Searching for the best lower bound from a fixed number of operators: two C–Cl σ bonds of dichlorocarbene with its Cl1–C and C–Cl3 bonds stretched to 1.95 Å

Dichlorocarbene (CCl₂, SMILES Cl[C]Cl, with its heavy atoms numbered from the left), with its Cl1–C and C–Cl3 bonds stretched from 1.67 to 1.95 Å. We keep 4 electrons in 4 delocalized RHF/cc-pVDZ orbitals, named by their main parts, and freeze the other 36. Filled in the mean field: 1 = σ(Cl1–C) + σ(C–Cl3), 2 = σ(Cl1–C) − σ(C–Cl3). Empty: 3 = σ*(Cl1–C) − σ*(C–Cl3), 4 = σ*(Cl1–C) + σ*(C–Cl3).

Let a_p and b_p remove an up and a down electron from orbital p, and E_pq = a_p†a_q + b_p†b_q. Then H = Σ h_pq E_pq + ½ Σ (pq|rs) (E_pq E_rs − δ_qr E_ps) is defined by these rounded integrals, with h_pq = h_qp and (pq|rs) = (qp|rs) = (rs|pq). Any others are set to zero. That can drop small repulsion integrals, apart from their mean field, which we add to h. With that and the rounding, this H is only a model of the active space. Energies are in millihartree.
h11 = −1949, h22 = −1818, h33 = −1431, h44 = −1343, h13 = 180, h24 = 128
(11|11) = 463, (11|22) = 428, (11|33) = 443, (11|44) = 411, (22|22) = 426, (22|33) = 404, (22|44) = 414, (33|33) = 464, (33|44) = 429, (44|44) = 485
(12|12) = 132, (13|13) = 107, (14|14) = 38, (23|23) = 54, (24|24) = 94, (34|34) = 54
(11|13) = −64, (11|24) = −31, (22|13) = −29, (22|24) = −29, (33|13) = −96, (33|24) = −58, (44|13) = −80, (44|24) = −98
(12|14) = 37, (12|23) = 57, (12|34) = 75, (13|24) = 80, (14|23) = 43, (14|34) = 19, (23|34) = 31

E₀ is the lowest energy of this finite-basis H for 4 electrons with total spin 0. ⟨H⟩ is linear in the moments γ_pq = ⟨E_pq⟩ and Γ(pq|rs) = ⟨E_pq E_rs⟩ − δ_qr γ_ps, the spin-free one- and two-electron reduced density matrices (RDMs). As H is real, we can take the state to be real, with γ_pq = γ_qp and Γ(pq|rs) = Γ(rs|pq) = Γ(qp|sr). Minimizing ⟨H⟩ over all values of the moments that meet a chosen set of necessary conditions is a semidefinite program, and gives a lower bound (the variational 2-RDM method, or bootstrap).

Our operators are the excitations E_pq, the triplet excitations M_pq = √6 b_p†a_q, the singlet pairs S_pq = b_q a_p + b_p a_q, the triplet pairs T_pq = √6 a_q a_p, the hole pairs S† and T†, and c_p = √2 a_p and c†. The square roots only clear fractions. Averaging a state over all directions of its spin leaves γ and Γ unchanged, so we always do so, for trial states too. Then γ and Γ determine the averages of our operators' products. Normal ordering gives
⟨E_pq†E_rs⟩ = δ_pr γ_qs + Γ(qp|rs)
⟨M_pq†M_rs⟩ = 3δ_pr γ_qs − Γ(qp|rs) − 2Γ(qs|rp)
⟨S_pq†S_rs⟩ = Γ(pr|qs) + Γ(ps|qr)
⟨T_pq†T_rs⟩ = Γ(pr|qs) − Γ(ps|qr)
For holes, add 2δ_pq w_rs + 2δ_rs w_pq − δ_ps w_rq − δ_rq w_ps to each Γ(pq|rs), where w = δ − γ.

The N-representability conditions that we impose are:
- Sum rules, two for the number of electrons and one for the total spin: Σ γ_pp = 4, Σ_r Γ(pq|rr) = 3γ_pq and Σ_r Γ(pr|rq) = 0.
- Box bounds: 0 ≤ γ_pp ≤ 2, 0 ≤ Γ(pp|qq) ≤ 4, and any other γ is within ±1 and Γ within ±2.
- ⟨A†A⟩ ≥ 0 for each single operator A above.
- The square O†O has ⟨O†O⟩ ≥ 0 for every real combination O of the operators in a chosen basis, so that their moment matrix ⟨A†B⟩ is positive semidefinite. It has a block for each type of operator, and the constant 1 counts as type E. Complete blocks give the P (S, T), Q (S†, T†) and G (E, M) conditions.

This H is small enough to diagonalize, so we do that first. To make a trial state, we take the main kets of the exact lowest state, and optimize and round their amplitudes. This trial state, which we don't normalize, gives an upper bound. In its kets, pq creates the singlet pair a_p†b_q† + a_q†b_p†, and pp creates a_p†b_p†.
ψ = 500|11 22⟩ − 46|22 33⟩ − 40|11 44⟩ − 28|11 33⟩ + 24|12 34⟩ − 15|22 44⟩ − 9|13 24⟩ + 8|33 44⟩ − 7|11 24⟩ − 6|13 22⟩
Its energy is U ≈ −5234.711, and its correlation energy, counted from its first ket, is 38. The orbitals hold 1.97, 1.97, 0.04 and 0.03 electrons, each rounded separately. By the gap we mean U minus the lower bound, and by a gain or loss a rise or fall of the lower bound. We also solve with complete blocks beforehand, and use that bound and E₀ to judge our progress and decide when to stop.

We start with the operators that come nearest to annihilating ψ, those whose ⟨A†A⟩ in ψ is under 0.5 times its average over all states with this number and spin:
Block E: all but the constant, E11, E22, E31, E32, E41 and E42
Block M: all but M31, M32, M41 and M42
Block S: all but S11, S12 and S22
Block S†: all but S33†, S34† and S44†
Block T: all but T12
Block T†: all but T34†
Block c: c3, c4
Block c†: c1†, c2†
The bound is then −6277.

We may add 10 operators, and want the smallest gap. We first choose them greedily. At each step we look for single operators or small groups that would rule out the current minimizer, and shortlist them, mainly by cheap estimates that use ψ. We try each candidate by solving again, and keep the one that raises the bound most per operator. Those that we show or work through are picked afterwards: the winner, and a sample that favours large gains and violations. Choices are made before rounding, and ties or very near ties are broken arbitrarily. Gains, losses and computed bounds follow from the rounded gaps, so a very small gain or loss shows as zero. Moments, matrix entries, weights and other diagnostics are each rounded from unrounded values, so they can disagree in the last digits, or show as zero when small. Numbers are computed in floating point unless they are called proved. Proved bounds are rounded outwards, and the windows between them come from the printed numbers, as do percentages. By the minimizer we mean the optimal moments, taken near their analytic centre if they aren't unique.

The dual solution is a certificate: it writes ⟨H⟩ as the bound plus nonnegative terms, such as weighted squares. A term's slack is its value in ψ, so the slacks add up to the gap and show where the bound, or ψ, falls short. In a tight certificate, an operator's square can therefore have a large weight only if the operator nearly annihilates ψ. A certificate's split into squares isn't unique, so squares that we quote in different places can come from different splits. In tables, O combines the new operators, and perhaps some already in the basis, so that its square has a negative average at the minimizer.

Step 1. The gap is 1042. We try 23 candidates, and show 8.
Slack in each block or other part of the certificate, leaving out any that rounds to zero: box bounds 1009, single operators 12, E 5, M 4, S 3, S† 5, T 2, T† 2.
The off-diagonal moments that lower the minimizer's energy most, relative to ψ, are γ13 = −1 (−0.02 in ψ; coefficient 360 in ⟨H⟩, counting every term with this moment), Γ(13|24) = −2 (−0.17 in ψ; coefficient 160 in ⟨H⟩) and Γ(13|13) = −2 (−0.18 in ψ; coefficient 107 in ⟨H⟩).
add | O | ⟨O†O⟩ | in ψ | gain
E31 | E13 + 0.6 E31 | −1.7 | 0.52 | 481
E32 | E14 + 0.6 E32 | −1.7 | 0.63 | 263
M31 | M13 + M24 − M31 | −18 | 4.4 | 446
M32 | M14 − 0.6 M32 | −5.0 | 1.7 | 537
S12 | S34 + 0.8 S12 | −5.1 | 0.92 | 337
S22 | S33 + 0.6 S22 | −3.4 | 1.2 | 283
S34† | S12† + 0.8 S34† | −5.1 | 0.92 | 338
T12 | T23 − 0.4 T12 | −1.4 | 1.0 | 2
We keep M32. The new certificate has M32 in the square of M14 + 0.22 M23 − 0.22 M32 − 0.04 M43 + …, with weight 181, and its cross terms with M32 supply all of the coefficient 160 of Γ(13|24) in ⟨H⟩.

Step 2. The gap is 505. We try 16 candidates, and show 11.
Slack by part: box bounds 453, E 2, M 30, S 2, S† 4, T 7, T† 7.
(a) The minimizer has Γ(13|13) = −2 (−0.18 in ψ; coefficient 107 in ⟨H⟩), γ11 = 1.91, γ33 = 0.02, Γ(11|33) = 0.03 and Γ(13|31) = −0.01. For O = M13 − 0.6 M31,
⟨O†O⟩ = [3γ33 − 2Γ(11|33) − Γ(13|31)] + 0.36[3γ11 − 2Γ(11|33) − Γ(13|31)] + 3.6Γ(13|13) = 0.01 + 2.04 − 7.20 = −5.15, against 1.5 in ψ.
Adding M31 would constrain Γ(13|13) and Γ(14|23), whose box-bound terms have slack 195 + 12 = 207. It gains 213.
(b) The minimizer has Γ(11|11) = 1.91 and Γ(33|33) = 0.00. For O = S33 + 0.6 S11,
⟨O†O⟩ = 2Γ(33|33) + 0.72Γ(11|11) + 2.4Γ(13|13) = 0.00 + 1.38 − 4.80 = −3.42, against 1.0 in ψ.
Adding S11 would constrain Γ(13|13) and Γ(14|14), whose box-bound terms have slack 195 + 74 = 269. It gains 251.
(c) For O = E13 + 0.6 E31,
⟨O†O⟩ = [γ33 + Γ(13|31)] + 0.36[γ11 + Γ(13|31)] + 1.2Γ(13|13) = 0.01 + 0.68 − 2.40 = −1.71, against 0.52 in ψ.
Adding E31 would constrain Γ(13|13), whose box-bound term has slack 195. It gains 188.
Gains from other candidates: E32 → 11; M41 → 90; M42 → 189; S12 → 16; S33† → 167; S34† → 17; S44† → 236; T34† → 9.
We keep S11. The new certificate has S11 in the square of S33 + 0.36 S44 + 0.26 S11 + 0.17 S24 + …, with weight 101, and its cross terms with S11 supply all of the coefficient 107 of Γ(13|13) in ⟨H⟩.

Step 3. The gap is 254.3. We try 17 candidates, and show 9.
Terms with most slack, taking at most one from each block: 94(2 + Γ(24|24)) has 173.
Off the diagonal, the energy is lowered most by Γ(24|24) = −2 (−0.16 in ψ; coefficient 94 in ⟨H⟩), Γ(14|23) = −2 (−0.06 in ψ; coefficient 86 in ⟨H⟩) and Γ(13|13) = −0.35 (−0.18 in ψ; coefficient 107 in ⟨H⟩).
The minimizer has Γ(24|24) = −2 (−0.16 in ψ; coefficient 94 in ⟨H⟩), γ22 = 1.93, γ44 = 0.11, Γ(22|22) = 1.93 and Γ(44|44) = 0.11. For O = S22† + 0.6 S44†,
⟨O†O⟩ = [4 − 4γ22 + 2Γ(22|22)] + 0.36[4 − 4γ44 + 2Γ(44|44)] + 2.4Γ(24|24) = 0.14 + 1.36 − 4.80 = −3.30, against 1.1 in ψ.
Adding S44† would constrain Γ(24|24), whose box-bound term has slack 173. It gains 159.7.
Other candidates:
add | O | ⟨O†O⟩ | in ψ | gain
E31 | E13 + 0.2 E31 | −0.068 | 0.037 | 11.4
E32 | E14 + 0.6 E32 | −1.6 | 0.63 | 11.3
E41 | E23 + 0.6 E41 | −1.7 | 0.64 | 12.0
E42 | E24 + 0.6 E42 | −1.7 | 0.55 | 167.1
M31 | M24 − 0.5 M31 | −2.3 | 1.2 | 25.9
M42 | M24 − 0.6 M42 | −5.2 | 1.6 | 190.6
S22 | S44 + 0.6 S22 | −3.2 | 1.1 | 160.0
T12 | T34 − 0.4 T12 | −1.0 | 1.0 | 8.8
We keep M42. To see why M24 and M42 go together, note that M24|11 44⟩ = −M42|11 22⟩. These kets have amplitudes −40 and 500 in ψ, so they cancel in M24 − 0.08 M42. Its square averages to 0.014 in ψ, against 0.052 for M24 alone. The new certificate has M42 in the square of M24 − 0.16 M33 − 0.13 M42 + 0.13 M13 + …, with weight 122, and its cross terms with M42 supply all of the coefficient 94 of Γ(24|24) in ⟨H⟩.

If a square averages to −v at the minimizer, forcing it up to zero should raise the bound by about kv²/2, where k is its stiffness. A new operator often gains more than that, since it allows other squares too. One extra solve gives the stiffness of every square: 1/k = gᵀ(∇²Φ)⁻¹g, where g is the gradient of that average with respect to the independent moments, and Φ = −μ Σ log det is the interior-point solver's barrier, summed over the blocks and scalar inequalities, at the central path's point with μ = gap/200. These estimates can be a poor guide, so we leave them out at steps where box bounds account for much of the gap, and out of a step's table, or its set of worked examples, if that has an estimate far above the gap.

Step 4. The gap is 63.7. We try 14 candidates, and show 7.
Slack by part: E 6, M 39, S 13, S† 2, T 2, T† 2.
Terms with most slack: the square of M14 − 0.26 M32 + 0.23 M23 − 0.05 M43 + … with weight 149 has 30; the square of S33 + 0.36 S44 + 0.26 S11 + 0.19 S24 + … with weight 101 has 13.
(a) The minimizer has Γ(13|24) = −0.83 (−0.17 in ψ; coefficient 160 in ⟨H⟩), γ11 = 1.89, γ44 = 0.12, Γ(13|31) = −0.07 and Γ(24|42) = −0.10. For O = E24 + 0.4 E31,
⟨O†O⟩ = [γ44 + Γ(24|42)] + 0.16[γ11 + Γ(13|31)] + 0.8Γ(13|24) = 0.02 + 0.29 − 0.66 = −0.35, against 0.21 in ψ.
Adding E31 would give the enlarged matrix the lowest eigenvalue −0.36, whose eigenvector's square has stiffness 210, which suggests a gain of 14. It gains 23.4.
(b) The minimizer has Γ(14|23) = 0.31 (−0.06 in ψ; coefficient 86 in ⟨H⟩), Γ(11|22) = 3.65, Γ(12|21) = −1.81, Γ(33|44) = 0.04 and Γ(34|43) = −0.01. For O = T34 + 0.2 T12,
⟨O†O⟩ = [Γ(33|44) − Γ(34|43)] + 0.04[Γ(11|22) − Γ(12|21)] + 0.4[Γ(13|24) − Γ(14|23)] = 0.050 + 0.218 − 0.456 = −0.188, against 0.19 in ψ.
Adding T12 would give eigenvalue −0.19 and stiffness 120, so we expect 2.2. It gains 3.4.
(c) The minimizer has Γ(13|24) = −0.83 (−0.17 in ψ; coefficient 160 in ⟨H⟩) and Γ(14|14) = −0.41 (−0.06 in ψ; coefficient 38 in ⟨H⟩). For A = M14, B = M23, C = M41 and D = M32,
⟨A†A⟩ = 3γ44 − 2Γ(11|44) − Γ(14|41) = 0.33
⟨A†B⟩ = −2Γ(12|34) − Γ(14|32) = 0.11, ⟨B†B⟩ = 3γ33 − 2Γ(22|33) − Γ(23|32) = 0.21
⟨A†C⟩ = −3Γ(14|14) = 1.24, ⟨B†C⟩ = −2Γ(13|24) − Γ(14|23) = 1.35, ⟨C†C⟩ = 3γ11 − 2Γ(11|44) − Γ(14|41) = 5.63
⟨A†D⟩ = −2Γ(13|24) − Γ(14|23) = 1.35, ⟨B†D⟩ = −3Γ(23|23) = 0.62, ⟨C†D⟩ = −2Γ(12|34) − Γ(14|32) = 0.11, ⟨D†D⟩ = 3γ22 − 2Γ(22|33) − Γ(23|32) = 5.71
So O = A + 0.9B − 0.4C − 0.3D has ⟨O†O⟩ = −1.0, against 0.76 in ψ.
Adding M41 would give eigenvalue −0.47 and stiffness 110, so we expect 12. It gains 13.2.
Gains from other candidates: E42 → 18.1; S22 → 7.0; S33† and S44† → 12.2; S34† → 6.1.
We keep E31.

Steps 5 to 10, showing only what we keep:
step | gap | add | O | ⟨O†O⟩ | in ψ | gain
5 | 40.3 | M41 | M14 − 0.2 M41 − 0.1 M32 | −0.14 | 0.18 | 13.1
6 | 27.23 | M31 | M13 + 0.9 M24 − 0.3 M31 − 0.2 M42 | −0.37 | 0.20 | 9.91
7 | 17.32 | E42 | E13 + E24 + 0.3 E31 + 0.3 E42 | −0.18 | 0.073 | 11.20
8 | 6.12 | S22 | S33 + S44 + 0.2 S11 + 0.2 S22 | −0.13 | 0.040 | 1.11
9 | 5.01 | E22 | E13 + 0.9 E24 + 0.2 E31 + 0.2 E42 + 0.07 E22 | −0.014 | 0.015 | 0.82
10 | 4.19 | E32 | E23 + 0.6 E14 + 0.1 E32 | −0.011 | 0.0062 | 1.24

With 10 operators added, the bound is −5237.663 and the gap is 2.952.

Later choices can make earlier ones redundant, so we next try swaps. We take out each of the added operators in turn, try up to 20 likely others in its place, and list the best of them. For up to seven rounds we make the best swap, unless it gains very little. After the first round, a table may show only the best swap and a random sample of the others.

Swap 1. The gap is 2.952.
Slack by part: E 1.06, M 1.44, S 0.33, S† 0.10, T 0.01, T† 0.01.
Terms with most slack: the square of E23 + 0.77 E14 + 0.33 E34 + 0.29 E43 + … with weight 108 has 0.7; the square of M34 + 0.95 M23 + 0.75 M43 − 0.68 M21 + … with weight 6.9 has 0.6.
take out | gap without it | put in | gap then
E22 | 4.24 | 1 | 2.961
E31 | 17.39 | S33† | 17.23
E32 | 4.19 | E41 | 3.68
E42 | 16.41 | S33† | 16.24
M31 | 10.72 | S12 | 5.15
M32 | 7.19 | S12 | 4.46
M41 | 8.87 | S12 | 4.31
M42 | 9.77 | S12 | 5.03
S11 | 4.00 | E41 | 2.947
S22 | 3.89 | E41 | 2.970
These swaps would gain very little, if anything, so we stop.

A greedy search favours the blocks that it has already opened. So for each block that lacks more than 4 operators at the start, we also try filling it first, and using the others only once it stops gaining. In both stages we undo any last steps that gain little per operator. These are the operators picked, with the gap after each:
Block E first: E31 → 561; E32 → 298.6; E42 → 111.3; E41 → 31.5; E22 → 30.5; the constant → 29.57; M31 → 19.42; M42 → 11.81; M32 → 7.09; M41 → 3.20.
We also try a beam search, with a tighter shortlist. It extends each basis by only its most promising candidates, and keeps the best four such bases of each size, counting those with equal gaps as one. It picks these, with the gap after each: M32 → 505; S44† → 269.1; E31 → 84.1; S34† → 38.8; S33† → 17.23; E42 → 5.68; E32 → 4.77; the constant → 3.81; E41 → 2.841; S22 → 2.542.

We can also work downwards, by completing blocks and then repeatedly dropping the new operators that the certificate needs least, until few enough are left:
blocks completed | new operators | gap with them all | left after pruning | gap
all | 23 | 0.987 | E22, E31, E32, E41, E42, M31, M32, M41, M42, S33† | 3.23

The best choice that we kept is the constant, E31, E32, E41, E42, M32, S22, S33†, S34† and S44†, with a gap of 2.542 against the greedy 2.952. It has 5 operators in common with the greedy choice.

Completing every block, which gives all of P, Q and G, would leave a gap of 0.987. Adding the T1 and T2 conditions as well, ⟨O†O + OO†⟩ ≥ 0 for every cubic O, would leave 0.075.

The sum-of-squares certificate for the conditions that we chose, rounded to rational numbers and verified in exact arithmetic, proves E₀ ≥ −5237.254. These are some of its main squares:
weight | operator | slack
250 | S12† + 0.15 S23† + 0.11 S34† + 0.07 S14† | 0.04
158 | E13 + 0.92 E24 + 0.18 E31 + 0.16 E42 + … | 0.15
102 | E23 + 0.94 E14 + 0.32 E43 + 0.27 E34 + … | 0.17
92 | S11† + 0.59 S22† + 0.14 S33† + 0.07 S13† + … | 0.10
55 | E34 + 0.87 E12 + 0.76 E43 + 0.7 E21 + … | 0.13
31 | M12 + 0.84 M21 + 0.78 M34 + 0.48 M43 + … | 0.38
Note that S12†|12 34⟩ = −2 S34†|11 22⟩ and S12†|13 24⟩ = S34†|11 22⟩. In ψ, |12 34⟩, |13 24⟩ and |11 22⟩ have amplitudes 24, −9 and 500, so they cancel in S12† + 0.11 S34†. Its square averages to 0.00006 in ψ, against 0.026 for S12† alone.
Note that E13|22 33⟩ = E31|11 22⟩. These kets have amplitudes −46 and 500 in ψ, so they cancel in E13 + 0.092 E31. Its square averages to 0.014 in ψ, against 0.031 for E13 alone.
Since E23 puts an electron into the nearly full orbital 2, it nearly annihilates ψ, and its square averages to only 0.0083 there.

With the trial state, we have proved −5237.254 ≤ E₀ ≤ −5234.711, a window of 2.543, or 6.7% of ψ's correlation energy. Our earlier diagonalization gave E₀ ≈ −5234.780, so the lower bound is off by 2.474 and the upper by 0.069.